The best order of 7 unequal ions in a linear harmonic trap

7 classical particles move on the x axis: 5 of kind A (charge q = 1, trap energy 2x²), 1 of kind B (charge q = 3, trap energy 1.5x²) and 1 of kind C (charge q = 4, trap energy 1.5x²). A pair at distance r adds qq′/r. Find the order in the ground state, and enclose its energy E₀.

Bounds, including the cost of other orders, are rounded outwards (lower ones down, upper ones up), and the closest rival's energy down and its slack up. Percentages come from the printed bounds.

Clusters first. Write each trap energy as kx²/2. The k total 26, so Lagrange's identity bounds the trap energy below by Σ_pairs kk′r²/52, and each pair can be minimized alone.
pair | number | energy | best r | minimum
AA | 10 | (4/13)r² + 1/r | 1.176 | 1.2759
AB | 5 | (3/13)r² + 3/r | 1.866 | 2.4112
AC | 5 | (3/13)r² + 4/r | 2.054 | 2.9210
BC | 1 | (9/52)r² + 12/r | 3.261 | 5.5204
So E₀ ≥ 44.94. The sum of a triple's three such pair energies has the minimum (certified as below) AAA 4.271 (×10), AAB 6.458 (×10), AAC 7.478 (×10), BAC 10.945 (×5). Each pair lies in 5 triples, and dividing the total by 5 gives E₀ ≥ 47.35. The 35 clusters of 4, divided by 10, give 49.14. The 21 clusters of 5, divided by 10, give 50.56.

In a fixed order each pair energy is convex in x′ − x, so it lies above its tangent at trial positions, a constant force qq′/r². The particles then decouple. With G the net force on one from the others, minimizing kx²/2 − Gx gives E ≥ E_trial − Σ (kx − G)²/(2k) for that whole order. Take BAAAAAC at −2.03, −0.96, −0.47, −0.02, 0.43, 0.93, 2.16. For each later particle, a row gives the distance, the pair energy and the force on that particle.
B₁ | 1.07, 2.80374, 2.62 | 1.56, 1.92308, 1.233 | 2.01, 1.49254, 0.743 | 2.46, 1.21951, 0.496 | 2.96, 1.01351, 0.342 | 4.19, 2.86396, 0.684
A₂ | 0.49, 2.04082, 4.165 | 0.94, 1.06383, 1.132 | 1.39, 0.71942, 0.518 | 1.89, 0.5291, 0.28 | 3.12, 1.28205, 0.411
A₃ | 0.45, 2.22222, 4.938 | 0.9, 1.11111, 1.235 | 1.4, 0.71429, 0.51 | 2.63, 1.52091, 0.578
A₄ | 0.45, 2.22222, 4.938 | 0.95, 1.05263, 1.108 | 2.18, 1.83486, 0.842
A₅ | 0.5, 2, 4 | 1.73, 2.31214, 1.336
A₆ | 1.23, 3.25203, 2.644
particle | G | kx | slack
B₁ | −6.118 | −6.09 | 0.00013
A₂ | −3.886 | −3.84 | 0.00026
A₃ | −1.863 | −1.88 | 3.6×10⁻⁵
A₄ | −0.075 | −0.08 | 3.1×10⁻⁶
A₅ | 1.851 | 1.72 | 0.0021
A₆ | 3.596 | 3.72 | 0.0019
C₇ | 6.495 | 6.48 | 3.8×10⁻⁵
The rows' pair energies sum to 11.31634 + 5.63522 + 5.56853 + 5.10971 + 4.31214 + 3.25203, and the trap adds 17.56515. The minimum for BAAAAAC is therefore in [52.7546, 52.7592].

trial for BAAAAAC | lower | upper | gap/E₀
equal spacing 0.7 from −2.1, matched to the equilibrium | 23 | 58 | 66%
equilibrium rounded to 0.1 | 51.3 | 52.9 | 3.0%
equilibrium rounded to 0.01 | 52.7546 | 52.7592 | 0.0087%
equilibrium rounded to 0.001 | 52.75854 | 52.75873 | 0.00036%
Measured from the final upper bound, the cluster bounds leave 15%, 10%, 6.9% and 4.2%.

The closest rival, ABAAAAC, taken at −1.88, −1.18, −0.41, 0.04, 0.49, 0.98, 2.22, has the unbalanced forces 0.125, −0.17, −0.106, 0.153, −0.035, 0.058, −0.026, so it can't go below its energy less its slack, 57.867 − 0.012 = 57.855. Certifying all 21 orders (up to reflection) at their equilibria, in interval arithmetic, took 0.03 s. The table has the lowest 14 and the highest two.
rank | order | spacings | E, at least
1 | BAAAAAC | 1.07, 0.49, 0.45, 0.45, 0.49, 1.23 | 52.75871
2 | ABAAAAC | 0.69, 0.77, 0.45, 0.45, 0.49, 1.24 | 57.86
3 | AAAAABC | 0.53, 0.46, 0.44, 0.45, 0.79, 1.47 | 58.75
4 | ACAAAAB | 0.76, 0.87, 0.46, 0.45, 0.49, 1.07 | 59.68
5 | AABAAAC | 0.51, 0.64, 0.68, 0.45, 0.49, 1.24 | 60.37
6 | AAAAACB | 0.53, 0.46, 0.44, 0.45, 0.89, 1.39 | 60.47
7 | AAAABAC | 0.52, 0.45, 0.44, 0.68, 0.69, 1.25 | 60.81
8 | AAABAAC | 0.51, 0.45, 0.64, 0.66, 0.49, 1.24 | 61.29
9 | AACAAAB | 0.51, 0.71, 0.77, 0.45, 0.48, 1.07 | 63.03
10 | AAAACAB | 0.52, 0.45, 0.44, 0.76, 0.76, 1.09 | 63.43
11 | AAACAAB | 0.51, 0.45, 0.71, 0.74, 0.49, 1.08 | 64.19
12 | ABAAACA | 0.68, 0.77, 0.45, 0.46, 0.88, 0.75 | 65.03
13 | AABAACA | 0.50, 0.63, 0.69, 0.46, 0.88, 0.74 | 67.79
14 | AACAABA | 0.50, 0.70, 0.77, 0.46, 0.77, 0.67 | 68.63
20 | AAABCAA | 0.50, 0.44, 0.61, 1.04, 0.68, 0.49 | 73.30
21 | AAACBAA | 0.50, 0.44, 0.69, 1.04, 0.61, 0.49 | 73.56
The first equilibrium's energy is at most 52.75872. So 52.75871 ≤ E₀ ≤ 52.75872, and the ground state is BAAAAAC. Any inequivalent order costs at least 5.1 more, about 9.7% of E₀.